The critical coupling of a confined well in four dimensions

(a) A particle in four dimensions is kept in r < 1, with ∂ψ/∂n = −ψ at r = 1. It has H = p² − λv, with ħ = 1 and v = r. Enclose the coupling λ₁ above which it has a negative level.
(b) Enclose the coupling λ₁ above which it has a negative level with angular momentum ℓ = 1. The rest is as in (a).
(c) Enclose the coupling λ₁ above which it has a negative level with angular momentum ℓ = 2. The rest is as in (a).

Bounds are rounded outwards (lower ones down, upper ones up), and β is rounded up. Gaps and percentages come from the rounded numbers as printed.

(a) The lowest state f is radial. Here ∇²f = f″ + 3f′/r, with weight r³. The wall sets f′(1) = −f(1). Let G invert f ↦ −∇²f; here Grⁿ = (n + 3 − rⁿ⁺²)/((n + 2)(n + 4)). Then 1/λ₁ is the top eigenvalue of the positive Birman–Schwinger operator K = Gv. The trace of K is (Gv)(0) = 4/15, so λ₁ ≥ 15/4 = 3.75.

For f > 0 and g = Kf, −∇²g = vf, so Barta's inequality and the Rayleigh quotient of g give inf f/g ≤ λ₁ ≤ ∫vfg/∫vg². Integrals use ∫rⁿ = 1/(n + 4) with the weight.

With f = 1, vf = r and g = (1/15)h, where h = 4 − r³.
  (4 − r³)(f/g − 15/4) = 15r³/4 ≥ 0
  ∫vfh = 4/5 − 1/8 = 27/40
  ∫vh² = 16/5 − 1 + 1/11 = 126/55
So λ₁ ≥ 15/4 = 3.75 and λ₁ ≤ 15·(27/40)/(126/55) = 495/112 < 4.419643.

With f = 4 − r³, vf = 4r − r⁴ and g = (1/240)h, where h = 221 − 64r³ + 5r⁶.
  (221 − 64r³ + 5r⁶)(f/g − 217/50) = 43/50 + 944r³/25 − 217r⁶/10 = r³(1 − r)(217/10 + 217r/10 + 217r²/10) + 803r³/50 + 43/50 ≥ 0
  ∫vfh = 884/5 − 477/8 + 84/11 − 5/14 = 383319/3080
  ∫vh² = 48841/5 − 3536 + 6306/11 − 320/7 + 25/17 = 44252244/6545
So λ₁ ≥ 217/50 = 4.34 and λ₁ ≤ 240·(383319/3080)/(44252244/6545) < 4.417690.

By the trace, K's other eigenvalues are at most 4/15 − 273162/1206745 ≤ 0.041 = β. This f has ∫vf² = 16/5 − 1 + 1/11 = 126/55, and Temple's inequality for K gives λ₁ ≥ (∫vfg − β∫vf²)/(∫vg² − β∫vfg) = (127773/246400 − 0.041·(126/55))/(1229229/10472000 − 0.041·(127773/246400)) > 4.417657.

So 4.417657 ≤ λ₁ ≤ 4.417690, a gap of 0.00075% of λ₁ itself. Numerically (uncertified) λ₁ ≈ 4.4176769. On the same scale the lower bounds 3.750000, 3.750000, 4.340000 and 4.417657 miss it by 15%, 15%, 1.8% and 0.00045%, and the upper bounds 4.419643 and 4.417690 by 0.045% and 0.00030%.

(b) Writing ψ = rYf(r), with Y a spherical harmonic, makes f a radial function in 6 dimensions, with ∇²f = f″ + 5f′/r and weight r⁵. The wall sets f′(1) = −2f(1). Let G invert f ↦ −∇²f; here Grⁿ = ((n + 4)/2 − rⁿ⁺²)/((n + 2)(n + 6)). The trace of K is (Gv)(0) = 5/42, so λ₁ ≥ 42/5 = 8.4.

Integrals use ∫rⁿ = 1/(n + 6) with the weight.

With f = 1, vf = r and g = (1/42)h, where h = 5 − 2r³.
  (5 − 2r³)(f/g − 42/5) = 84r³/5 ≥ 0
  ∫vfh = 5/7 − 1/5 = 18/35
  ∫vh² = 25/7 − 2 + 4/13 = 171/91
So λ₁ ≥ 42/5 = 8.4 and λ₁ ≤ 42·(18/35)/(171/91) = 1092/95 < 11.49474.

With f = 5 − 2r³, vf = 5r − 2r⁴ and g = (1/210)h, where h = 97 − 50r³ + 7r⁶.
  (97 − 50r³ + 7r⁶)(f/g − 54/5) = 12/5 + 120r³ − 378r⁶/5 = r³(1 − r)(378/5 + 378r/5 + 378r²/5) + 222r³/5 + 12/5 ≥ 0
  ∫vfh = 485/7 − 222/5 + 135/13 − 7/8 = 125199/3640
  ∫vh² = 9409/7 − 970 + 3858/13 − 175/4 + 49/19 = 4355289/6916
So λ₁ ≥ 54/5 = 10.8 and λ₁ ≤ 210·(125199/3640)/(4355289/6916) < 11.46983.

By the trace, K's other eigenvalues are at most 5/42 − 53769/616721 ≤ 0.032 = β. This f has ∫vf² = 25/7 − 2 + 4/13 = 171/91, and Temple's inequality for K gives λ₁ ≥ (∫vfg − β∫vf²)/(∫vg² − β∫vfg) = (41733/254800 − 0.032·(171/91))/(483921/33888400 − 0.032·(41733/254800)) > 11.46802.

So 11.46802 ≤ λ₁ ≤ 11.46983, a gap of 0.016% of λ₁ itself. Numerically (uncertified) λ₁ ≈ 11.469282. On the same scale the lower bounds 8.40000, 8.40000, 10.80000 and 11.46802 miss it by 27%, 27%, 5.8% and 0.011%, and the upper bounds 11.49474 and 11.46983 by 0.22% and 0.0048%.

(c) Writing ψ = r²Yf(r), with Y a spherical harmonic, makes f a radial function in 8 dimensions, with ∇²f = f″ + 7f′/r and weight r⁷. The wall sets f′(1) = −3f(1). Let G invert f ↦ −∇²f; here Grⁿ = ((n + 5)/3 − rⁿ⁺²)/((n + 2)(n + 8)). The trace of K is (Gv)(0) = 2/27, so λ₁ ≥ 27/2 = 13.5.

Integrals use ∫rⁿ = 1/(n + 8) with the weight.

With f = 1, vf = r and g = (1/27)h, where h = 2 − r³.
  (2 − r³)(f/g − 27/2) = 27r³/2 ≥ 0
  ∫vfh = 2/9 − 1/12 = 5/36
  ∫vh² = 4/9 − 1/3 + 1/15 = 8/45
So λ₁ ≥ 27/2 = 13.5 and λ₁ ≤ 27·(5/36)/(8/45) = 675/32 = 21.09375.

With f = 2 − r³, vf = 2r − r⁴ and g = (1/216)h, where h = 23 − 16r³ + 3r⁶.
  (23 − 16r³ + 3r⁶)(f/g − 75/4) = 3/4 + 84r³ − 225r⁶/4 = r⁴(1 − r)(225/4 + 225r/4) + r³(84 − 225r/4) + 3/4 ≥ 0
  ∫vfh = 46/9 − 55/12 + 22/15 − 1/6 = 329/180
  ∫vh² = 529/9 − 184/3 + 394/15 − 16/3 + 3/7 = 5924/315
So λ₁ ≥ 75/4 = 18.75 and λ₁ ≤ 216·(329/180)/(5924/315) = 62181/2962 < 20.99292.

With f = 23 − 16r³ + 3r⁶, vf = 23r − 16r⁴ + 3r⁷ and g = (1/135)h, where h = 152 − 115r³ + 30r⁶ − 3r⁹.
  (152 − 115r³ + 30r⁶ − 3r⁹)(f/g − 102/5) = 21/5 + 186r³ − 207r⁶ + 306r⁹/5 = r³(1 − r)[r(1 − r)(189/5 + 918r/5 + 612r²/5 + 306r³/5) + 108r + 729/5] + 201r³/5 + 21/5 ≥ 0
  ∫vfh = 3496/9 − 5077/12 + 2986/15 − 149/3 + 46/7 − 3/8 = 304813/2520
  ∫vh² = 23104/9 − 8740/3 + 4469/3 − 434 + 530/7 − 15/2 + 1/3 = 98027/126
So λ₁ ≥ 102/5 = 20.4 and λ₁ ≤ 135·(304813/2520)/(98027/126) < 20.98900.

By the trace, K's other eigenvalues are at most 2/27 − 392108/8229951 ≤ 0.027 = β. This f has ∫vf² = 529/9 − 184/3 + 394/15 − 16/3 + 3/7 = 5924/315, and Temple's inequality for K gives λ₁ ≥ (∫vfg − β∫vf²)/(∫vg² − β∫vfg) = (304813/340200 − 0.027·(5924/315))/(98027/2296350 − 0.027·(304813/340200)) > 20.98811.

So 20.98811 ≤ λ₁ ≤ 20.98900, a gap of 0.0042% of λ₁ itself. Numerically (uncertified) λ₁ ≈ 20.988817. On the same scale the lower bounds 13.50000, 13.50000, 18.75000, 20.40000 and 20.98811 miss it by 36%, 36%, 11%, 2.8% and 0.0034%, and the upper bounds 21.09375, 20.99292 and 20.98900 by 0.50%, 0.020% and 0.00087%.